Exact dimer ground states of a spin-(1, 1, ½, ½) chain with two dimers per cell

Each cell n ∈ ℤ has spins aₙ, bₙ, cₙ and dₙ of lengths 1, 1, ½ and ½ (ħ = 1), in that order. With Tₙ = aₙ + bₙ and Uₙ = cₙ + dₙ,

H = D + λV, D = Σₙ [0.5 Tₙ² + 0.5 Uₙ²], V = Σₙ [dₙ·Tₙ₊₁ + 2 aₙ·Uₙ].

Singlets on these dimers have energy 0. Bracket the range −λ₋ ≤ λ ≤ λ₊ in which no state is lower.

Bounds are rounded outwards (lower ones down, upper ones up), but values after ≈ are rounded to the nearest. Percentages come from the printed bounds.

If C is a spin, or a sum of spins, outside a dimer of total spin T, and has length at most ℓ, then −r T²/2 ≤ C·T ≤ ℓ T²/2, with r = 1 for ℓ = ½ and ℓ + 1 otherwise, the triplet being the worst case. H ≥ 0 as long as each dimer's term in D pays for its terms in λV.

For λ > 0, the terms of V, grouped by dimer, obey dₙ₋₁·Tₙ ≥ −Tₙ²/2 and 2 aₙ·Uₙ ≥ −4 Uₙ²/2, so λ₊ ≥ 1/4. H is also the sum of the translates of

0.5 T₂² + 0.5 U₂² + λ[d₁·T₂ + 2 a₂·U₂],

which on d₁…d₂ first turns negative at |λ| = 0.4478 for total spin ½, 0.5131 for 3/2 and 2.4519 for 5/2 (and no sooner for any other), so λ₊ ≥ 0.447.

Any state with ⟨λV⟩ < 0 wins once |λ| > ⟨D⟩/|⟨V⟩|. Trial states that gained little or nothing are left out. As a product state that repeats every two cells, couple b₁ + c₁ (spin 3/2) with a₁ to total spin ½, pointing up, so that ⟨a₁·b₁⟩ = −5/3, ⟨a₁·c₁⟩ = −5/6, ⟨bᶻ₁⟩ = 5/9, ⟨cᶻ₁⟩ = 5/18 and ⟨aᶻ₁⟩ = −1/3; likewise b₂ + c₂ with a₂, pointing down; point d₁ up and d₂ down. Per cell this has ⟨D⟩ = 11/9 and ⟨V⟩ = −19/9, so λ₊ ≤ 11/19 ≈ 0.5789. The best state of a finite run, with singlets elsewhere, gives λ₊ ≤ 1/2 on a₁…d₁ (total spin 1), 0.4895 on c₁…d₂ (1), 0.4715 on a₁…d₂ (1) and 0.4693 on c₁…d₃ (1). Matrix-product states of bond dimension χ give λ₊ ≤ 1.3958/3.0494 ≤ 0.4578 (χ = 8) and 1.3086/2.8650 ≤ 0.4568 (χ = 16). Sharing each term among its copies in a cluster, equally or optimally, gives these lower bounds on λ₊:

best cluster tried of each length | equal shares | optimized | short of 0.4568 by | time
d₁…d₂ | 0.4477 | 0.4477 | 2.0% | 0.02 s
d₁…a₃ | 0.4477 | 0.4477 | 2.0% | 0.02 s
d₁…b₃ | 0.380 | 0.4477 | 2.0% | 0.09 s
a₁…d₂ | 0.432 | 0.4523 | 0.99% | 0.3 s
d₁…d₃ | 0.4477 | 0.4533 | 0.77% | 0.7 s
d₁…a₄ | 0.4477 | 0.4533 | 0.77% | 7 s

So 0.4533 ≤ λ₊ ≤ 0.4568. The lower bound comes from the row d₁…d₃, and the upper from the state with χ = 16, by separate certificates that are not printed.

For λ < 0, the terms of −V, grouped by dimer, obey −dₙ₋₁·Tₙ ≥ −(1/2) Tₙ²/2 and −2 aₙ·Uₙ ≥ −2 Uₙ²/2, so λ₋ ≥ 1/2. H is also the sum of the translates of

0.5 T₂² + 0.5 U₂² + λ[d₁·T₂ + 2 a₂·U₂],

which on d₁…d₂ first turns negative at |λ| = 0.7380 for total spin ½, 0.6521 for 3/2, 0.9179 for 5/2 and 1.3333 for 7/2, so λ₋ ≥ 0.652.

As a product state that repeats every cell, couple a₁ + c₁ (spin 3/2) with b₁ to total spin ½, pointing up, so that ⟨a₁·b₁⟩ = −5/3, ⟨b₁·c₁⟩ = −5/6, ⟨aᶻ₁⟩ = 5/9, ⟨cᶻ₁⟩ = 5/18 and ⟨bᶻ₁⟩ = −1/3; point d₁ up. Per cell this has ⟨D⟩ = 11/9 and ⟨V⟩ = 5/3, so λ₋ ≤ 11/15 ≈ 0.7333. Finite runs give λ₋ ≤ 0.6931 on a₁…d₁ (total spin 1), 0.6801 on c₁…d₂ (1), 0.6647 on a₁…d₂ (1) and 0.6628 on c₁…d₃ (1). Matrix-product states give λ₋ ≤ 1.3503/2.0452 ≤ 0.6603 (χ = 4) and 1.3245/2.0139 ≤ 0.6577 (χ = 8). Clusters give these lower bounds on λ₋:

best cluster tried of each length | equal shares | optimized | short of 0.6577 by | time
d₁…d₂ | 0.6521 | 0.6521 | 0.85% | 0.03 s
d₁…a₃ | 0.6521 | 0.6521 | 0.85% | 0.04 s
d₁…b₃ | 0.586 | 0.6523 | 0.82% | 0.09 s
a₁…d₂ | 0.627 | 0.6534 | 0.65% | 0.2 s
d₁…d₃ | 0.6521 | 0.6552 | 0.38% | 0.8 s
d₁…a₄ | 0.6521 | 0.6552 | 0.38% | 8 s

So 0.6552 ≤ λ₋ ≤ 0.6577. The lower bound comes from the row d₁…d₃, and the upper from the state with χ = 8, by separate certificates that are not printed.